Ising model on the square lattice, with J₁, J₂, J₃, J₄, J₅ and J₆

The infinite square lattice consists of the integer points (x, y), with metric R² = x² + y². Each site has a spin σ = ±1, and H = Σ J σᵢσⱼ, counting each pair once, with couplings labelled by symmetry class.

class | R² | example | pairs per site
1 | 1 | (0,0) to (1,0) | 2
2 | 2 | (0,0) to (1,1) | 2
3 | 4 | (0,0) to (2,0) | 2
4 | 5 | (0,0) to (2,1) | 4
5 | 8 | (0,0) to (2,2) | 2
6 | 9 | (0,0) to (3,0) | 2

Bound the ground-state energy per site, E₀, for (J₁, J₂, J₃, J₄, J₅, J₆) = (8, −1, −2, −2, 1, −1), (6, 5, 1, 1, 2, 2), (6, 2, 1, 3, 1, −3) and (−6, −2, 1, 1, 1, 1).

With spatial averages C = ⟨σᵢσⱼ⟩, the energy per site is E = 2J₁C₁ + 2J₂C₂ + 2J₃C₃ + 4J₄C₄ + 2J₅C₅ + 2J₆C₆. An inequality that holds in every state of a small cluster can be averaged over all the cluster's symmetry images. That makes it a linear constraint on these moments in any configuration, periodic or not. Below, a, b, c, … are the values on a cluster's sites, in order, and brackets give the classes of their pairs. Each step adds a constraint that the last optimum violates, and minimizes E again. The steps were picked from a wider search, with the final certificate known.

For (8, −1, −2, −2, 1, −1), E = 16C₁ − 2C₂ − 4C₃ − 8C₄ + 2C₅ − 2C₆. Term by term, E ≥ −34 at the moments (C₁, C₂, C₃, C₄, C₅, C₆) = (−1, 1, 1, 1, −1, 1).
On the right triangle a (0,0), b (2,0), c (0,1) [ac in class 1; ab in 3; bc in 4], ⟨(a−b+c)²⟩ = 3 + 2C₁ − 2C₃ − 2C₄ ≥ 1, as the sum is odd, so L₁ = 1 + C₁ − C₃ − C₄ ≥ 0. It was −2 at the last optimum; now linear programming gives E ≥ −26 at (−1, 1, −1, 1, −1, 1).
On the straight row a (0,0), b (1,0), c (2,0) [ab, bc in 1; ac in 3], (a+b+c)² ≥ 1 gives L₂ = 1 + 2C₁ + C₃ ≥ 0. It was −2; now E ≥ −18 at (−1, 1, 1, −1, −1, 1).
On (0,0), (1,0), (3,0) [ab in 1; bc in 3; ac in 6], (a+b−c)² ≥ 1 gives L₃ = 1 + C₁ − C₃ − C₆ ≥ 0. It was −2, but (−1/3, 1, −1/3, 1, −1, 1) still reaches −18.
On (0,0), (1,0), (2,1) [ab in 1; bc in 2; ac in 4], (a+b−c)² ≥ 1 gives L₄ = 1 + C₁ − C₂ − C₄ ≥ 0. It was −4/3; now E ≥ −46/3 at (−1/3, −1/3, −1/3, 1, −1, 1).
On (0,0), (3,0), (1,2) [ac in 4; bc in 5; ab in 6], (b+c−a)² ≥ 1 gives L₅ = 1 − C₄ + C₅ − C₆ ≥ 0. It was −2; now E ≥ −44/3 at (−2/3, 1/3, 1/3, 0, −1, 0).
On (0,0), (1,0), (2,2) [ab in 1; bc in 4; ac in 5], (a+b+c)² ≥ 1 gives L₆ = 1 + C₁ + C₄ + C₅ ≥ 0. It was −2/3; now E ≥ −14 at (−3/5, 1/5, 1/5, 1/5, −3/5, 1/5).
On a (0,−2), b (−2,0), c (0,0), d (1,0), e (0,1) [cd, ce in 1; de in 2; ac, bc in 3; ad, be in 4; ab in 5; ae, bd in 6], ⟨(c+d+e−a−b)²⟩ = 5 + 4C₁ + 2C₂ − 4C₃ − 4C₄ + 2C₅ − 4C₆ ≥ 1, so L₇ = 2 + 2C₁ + C₂ − 2C₃ − 2C₄ + C₅ − 2C₆ ≥ 0. It was −4/5; now E ≥ −40/3 at (−2/3, 1/3, 1/3, 0, −1/3, 0).
The certificate is E + 40/3 = (14/3)L₁ + (8/3)L₂ + (1/3)L₃ + (17/6)L₄ + (7/6)L₆ + (5/6)L₇, in which no term is negative. From above, a search of periodic cells suggests σ = −1 only where 3x + 2y ≡ 0, 1, 2 mod 6 (6-site cell). Per cell 10 of 12, 4 of 12, 4 of 12, 12 of 24, 8 of 12 and 6 of 12 pairs are antiparallel, which matches the optimum, so E₀ = −40/3.
Relative to the ordering energy (a uniformly random configuration’s energy minus this one’s), 40/3, the gap went 155%, 95%, 35%, 35%, 15%, 10%, 5.0%, 0, and dropping one constraint reopens it to 35% (L₁), 35% (L₂), 5.0% (L₃), 17% (L₄), 8.8% (L₆) or 5.0% (L₇). For general couplings the multipliers are (2J₁ + 2J₂ − 4J₃ − 2J₅ + 6J₆)/3 on L₁, (2J₁ + 2J₂ + 2J₃ − 2J₅)/3 on L₂, (J₁ − 2J₂ − 2J₃ + 6J₄ − 4J₅ − 3J₆)/3 on L₃, (2J₃ + 4J₅ − J₁ − 10J₂ − 6J₄ − 3J₆)/6 on L₄, (J₁ − 2J₂ − 2J₃ + 6J₄ + 8J₅ + 3J₆)/6 on L₆ and (2J₂ + 2J₃ + 4J₅ − J₁ − 6J₄ − 3J₆)/6 on L₇. Varying J₆ alone, the proof holds for −10/3 ≤ J₆ ≤ −2/3. Below −10/3 the structure is beaten by σ = +1 only where x − y ≡ 0 mod 3 (3-site cell), with moments (−1/3, 1/3, −1/3, 1/3, 1/3, 1). Above −2/3 it is beaten by σ = −1 only where 2x + y ≡ 0, 1 mod 4 (4-site cell), with moments (−1/2, 0, 0, 1/2, −1, −1/2).

For (6, 5, 1, 1, 2, 2), E = 12C₁ + 10C₂ + 2C₃ + 4C₄ + 4C₅ + 4C₆. With L₁ to L₇, E ≥ −24 at (−1, −1, 1, −1, 1, −1).
On (0,0), (1,0), (0,1) [ab, ac in 1; bc in 2], (a+b+c)² ≥ 1 gives L₈ = 1 + 2C₁ + C₂ ≥ 0. It was −2; now E ≥ −20 at (0, −1, −1, −1, 0, −1).
On the sites of L₅, (a+b+c)² ≥ 1 gives L₉ = 1 + C₄ + C₅ + C₆ ≥ 0. It was −1; now E ≥ −16 at (0, −1, −1, −1, 0, 0).
On (0,0), (1,1), (2,2) [ab, bc in 2; ac in 5], (a+b+c)² ≥ 1 gives L₁₀ = 1 + 2C₂ + C₅ ≥ 0. It was −1, but (0, −1, −1, −1, 1, −1) still reaches −16.
On (0,0), (3,0), (1,1) [ac in 2; bc in 4; ab in 6], (a+b+c)² ≥ 1 gives L₁₁ = 1 + C₂ + C₄ + C₆ ≥ 0. It was −2; now E ≥ −12 at (−1/3, −1/3, −1/3, −1/3, −1/3, −1/3).
On the centred square a (0,−1), b (−1,0), c (0,0), d (1,0), e (0,1) [ac, bc, cd, ce in 1; ab, ad, be, de in 2; ae, bd in 3], ⟨(a+b+c+d+e)²⟩ = 5 + 8C₁ + 8C₂ + 4C₃ ≥ 1, so L₁₂ = 1 + 2C₁ + 2C₂ + C₃ ≥ 0. It was −2/3; now E ≥ −32/3 at (−1/3, −1/3, 1/3, −1/3, −1/3, −1/3).
The certificate is E + 32/3 = 4L₈ + (10/3)L₉ + (2/3)L₁₀ + (2/3)L₁₁ + 2L₁₂. Take σ = −1 only where 3x + y ≡ 0, 1, 2 mod 6 (6-site cell). Per cell 8 of 12, 8 of 12, 4 of 12, 8 of 24, 8 of 12 and 12 of 12 pairs are antiparallel, and the moments are (−1/3, −1/3, 1/3, 1/3, −1/3, −1), so E₀ = −32/3.
Relative to the ordering energy, 32/3, the gap went 125%, 88%, 50%, 50%, 13%, 0, and dropping one constraint reopens it to 13% (L₈), 18% (L₉), 5.0% (L₁₀), 13% (L₁₁) or 13% (L₁₂). The simpler choice of σ = −1 only where 2x + y ≡ 0, 1 mod 4 (4-site cell) has moments (−1/2, 0, 0, 1/2, −1, −1/2), so the certificate's nonzero term is L₁₁ = 1, and it lies (2/3)·1 = 2/3 above the lower bound.

For (6, 2, 1, 3, 1, −3), E = 12C₁ + 4C₂ + 2C₃ + 12C₄ + 2C₅ − 6C₆. With L₁ to L₁₂, E ≥ −22 at (−1/3, 0, −1/3, −1, 1/3, 1).
On (0,0), (2,1), (1,2) [bc in 2; ab, ac in 4], (a+b+c)² ≥ 1 gives L₁₃ = 1 + C₂ + 2C₄ ≥ 0. It was −1; now E ≥ −18 at (−1/3, 1, −1/3, −1, 1/3, 1).
On the sites of L₁₁, (b+c−a)² ≥ 1 gives L₁₄ = 1 − C₂ + C₄ − C₆ ≥ 0. It was −2; now E ≥ −15 at (−1/2, 0, 0, −1/2, 0, 1/2).
On a (0,0), b (1,0), c (2,0), d (0,1), e (1,1), f (2,1), g (0,2), k (1,2), l (2,2) [ab, ad, bc, be, cf, de, dg, ef, ek, fl, gk, kl in 1; ae, bd, bf, ce, dk, eg, el, fk in 2; ac, ag, bk, cl, df, gl in 3; af, ak, bg, bl, cd, ck, dl, fg in 4; al, cg in 5], ⟨(a+b+c+d+e+f+g+k+l)²⟩ = 9 + 24C₁ + 16C₂ + 12C₃ + 16C₄ + 4C₅ ≥ 1, so L₁₅ = 2 + 6C₁ + 4C₂ + 3C₃ + 4C₄ + C₅ ≥ 0. It was −3; now E ≥ −286/27 at (1/27, −5/27, 7/27, −11/27, −17/27, 7/9).
On a (0,0), b (2,0), c (3,0), d (1,1), e (0,2) [bc in 1; ad, bd, de in 2; ab, ae in 3; cd in 4; be in 5; ac in 6; ce in a further class 8, with R² = 13], ⟨(b+c+d+e−a)²⟩ = 5 + 2C₁ + 2C₂ − 4C₃ + 2C₄ + 2C₅ − 2C₆ + 2C₈ ≥ 1, so 2 + C₁ + C₂ − 2C₃ + C₄ + C₅ − C₆ + C₈ ≥ 0. On a (0,0), b (1,0), c (3,0), d (2,1), e (0,2) [ab in 1; bd, cd in 2; ae, bc in 3; ad, be, de in 4; ac in 6; ce in 8], ⟨(a+b−c+d+e)²⟩ = 5 + 2C₁ + 6C₄ − 2C₆ − 2C₈ ≥ 1, so 2 + C₁ + 3C₄ − C₆ − C₈ ≥ 0. Adding these two cancels C₈ and leaves L₁₆ = 4 + 2C₁ + C₂ − 2C₃ + 4C₄ + C₅ − 2C₆ ≥ 0. It was −4/9; now E ≥ −94/9 at (1/9, −1/3, 1/9, −1/3, −1/3, 1).
The certificate is E + 94/9 = 2L₃ + (1/9)L₅ + (2/3)L₁₃ + (29/9)L₁₄ + (14/9)L₁₅ + (1/3)L₁₆. Take σ = −1 only at (0,0), (2,0), (0,2), (2,2), with periods (3,0), (0,3) (9-site 3×3 cell). Per cell 8 of 18, 12 of 18, 8 of 18, 24 of 36, 12 of 18 and 0 of 18 pairs are antiparallel, which matches the optimum, so E₀ = −94/9.
Relative to the ordering energy, 94/9, the gap went 111%, 72%, 44%, 1.4%, 0, and dropping one constraint reopens it to 12% (L₃), 3.4% (L₁₃), 60% (L₁₄), 44% (L₁₅) or 1.4% (L₁₆). Dropping just L₅ costs nothing. As C₃ = 1/9 + (2/9)L₅ + (1/3)L₁₃ + (4/9)L₁₄ + (1/9)L₁₅ − (1/3)L₁₆, any configuration within ε of E₀ has 1/9 − ε ≤ C₃ ≤ 1/9 + 2ε.

For (−6, −2, 1, 1, 1, 1), E = −12C₁ − 4C₂ + 2C₃ + 4C₄ + 2C₅ + 2C₆. With L₁ to L₁₆, E ≥ −22 at (1, 1, −1, −1, 1, −1).
On the sites of L₄, (a−b+c)² ≥ 1 gives L₁₇ = 1 − C₁ − C₂ + C₄ ≥ 0. It was −2; now E ≥ −18 at (1, 1, −1, 1, −1, −1).
On the sites of L₂, (a−b+c)² ≥ 1 gives L₁₈ = 1 − 2C₁ + C₃ ≥ 0. It was −2; now E ≥ −14 at (1, 1, 1, 1, −1, −1).
On the sites of L₃, (a−b+c)² ≥ 1 gives L₁₉ = 1 − C₁ − C₃ + C₆ ≥ 0. It was −2; now E ≥ −11 at (1/2, 1, 0, 1/2, −1, −1/2).
On the sites of L₆, (a−b+c)² ≥ 1 gives L₂₀ = 1 − C₁ − C₄ + C₅ ≥ 0. It was −1; now E ≥ −10 at (5/7, −1/7, 3/7, −3/7, −5/7, 1/7).
On (0,0), (2,0), (0,2) [ab, ac in 3; bc in 5], (b+c−a)² ≥ 1 gives L₂₁ = 1 − 2C₃ + C₅ ≥ 0. It was −4/7, but (3/5, 1/5, 1/5, −1/5, −3/5, −1/5) still reaches −10.
On the sites of L₇, ⟨(a+b−c+d+e)²⟩ = 5 − 4C₁ + 2C₂ − 4C₃ + 4C₄ + 2C₅ + 4C₆ ≥ 1, so L₂₂ = 2 − 2C₁ + C₂ − 2C₃ + 2C₄ + C₅ + 2C₆ ≥ 0. It was −4/5, but (1/2, 1/2, 0, 0, −1/2, −1/2) still reaches −10.
On the sites of L₁₀, (a−b+c)² ≥ 1 gives L₂₃ = 1 − 2C₂ + C₅ ≥ 0. It was −1/2; now E ≥ −66/7 at (3/7, 3/7, −1/7, −1/7, −1/7, −5/7).
On a (1,−1), b (−1,0), c (0,0), d (2,0), e (0,1), f (1,1), g (2,1), k (0,2), l (1,2), add these lines, whose means follow the arrows:
  kl − (ce + dg + ef + ek + fg + fl) − 2bc → −7C₁
  ad − (ac + cf + df + fk + gl) − 2(be + el) → −8C₂
  eg − af − 2cd → −2C₃
  2dl + ab + bf + bk + cg → 6C₄
  2bl + dk → 3C₅
  2bd + al → 3C₆
  ak − bg → 0, in a further class 7, with R² = 10
Over 2⁹ states the least sum is −9, so L₂₄ = 9 − 7C₁ − 8C₂ − 2C₃ + 6C₄ + 3C₅ + 3C₆ ≥ 0. It was −4/7; now E ≥ −28/3 at (2/3, 1/3, 1/3, 0, −1/3, 0).
The certificate is E + 28/3 = (5/3)L₁₇ + (23/6)L₁₈ + (1/6)L₁₉ + (2/3)L₂₂ + (5/6)L₂₃ + (1/6)L₂₄. Take σ = −1 only where y ≡ 0, 1, 2 mod 6 (6-site cell). Per cell 2 of 12, 4 of 12, 4 of 12, 12 of 24, 8 of 12 and 6 of 12 pairs are antiparallel, which matches the optimum, so E₀ = −28/3.
Relative to the ordering energy, 28/3, the gap went 136%, 93%, 50%, 18%, 7.1%, 7.1%, 7.1%, 1.0%, 0, and dropping one constraint reopens it to 1.8% (L₁₇), 71% (L₁₈), 4.5% (L₂₂), 0.71% (L₂₃) or 1.0% (L₂₄). Dropping just L₁₉ costs nothing. For general couplings the multipliers are (2J₂ + 4J₅ − 11J₁ − 22J₃ − 6J₄ − 33J₆)/3 on L₁₇, (2J₂ + 2J₃ + 4J₅ − 5J₁ − 6J₄ − 3J₆)/6 on L₁₈, (−7J₁ − 2J₂ − 14J₃ − 18J₄ − 4J₅ − 9J₆)/6 on L₁₉, (2J₂ + 4J₅ − 2J₁ − 4J₃ − 6J₆)/3 on L₂₂, (2J₂ + 16J₅ − 11J₁ − 22J₃ − 18J₄ − 33J₆)/6 on L₂₃ and (5J₁ − 2J₂ + 10J₃ + 6J₄ − 4J₅ + 15J₆)/6 on L₂₄. Varying J₆ alone, the proof holds for 14/15 ≤ J₆ ≤ 10/9.

The searches whose results were kept took 1 s.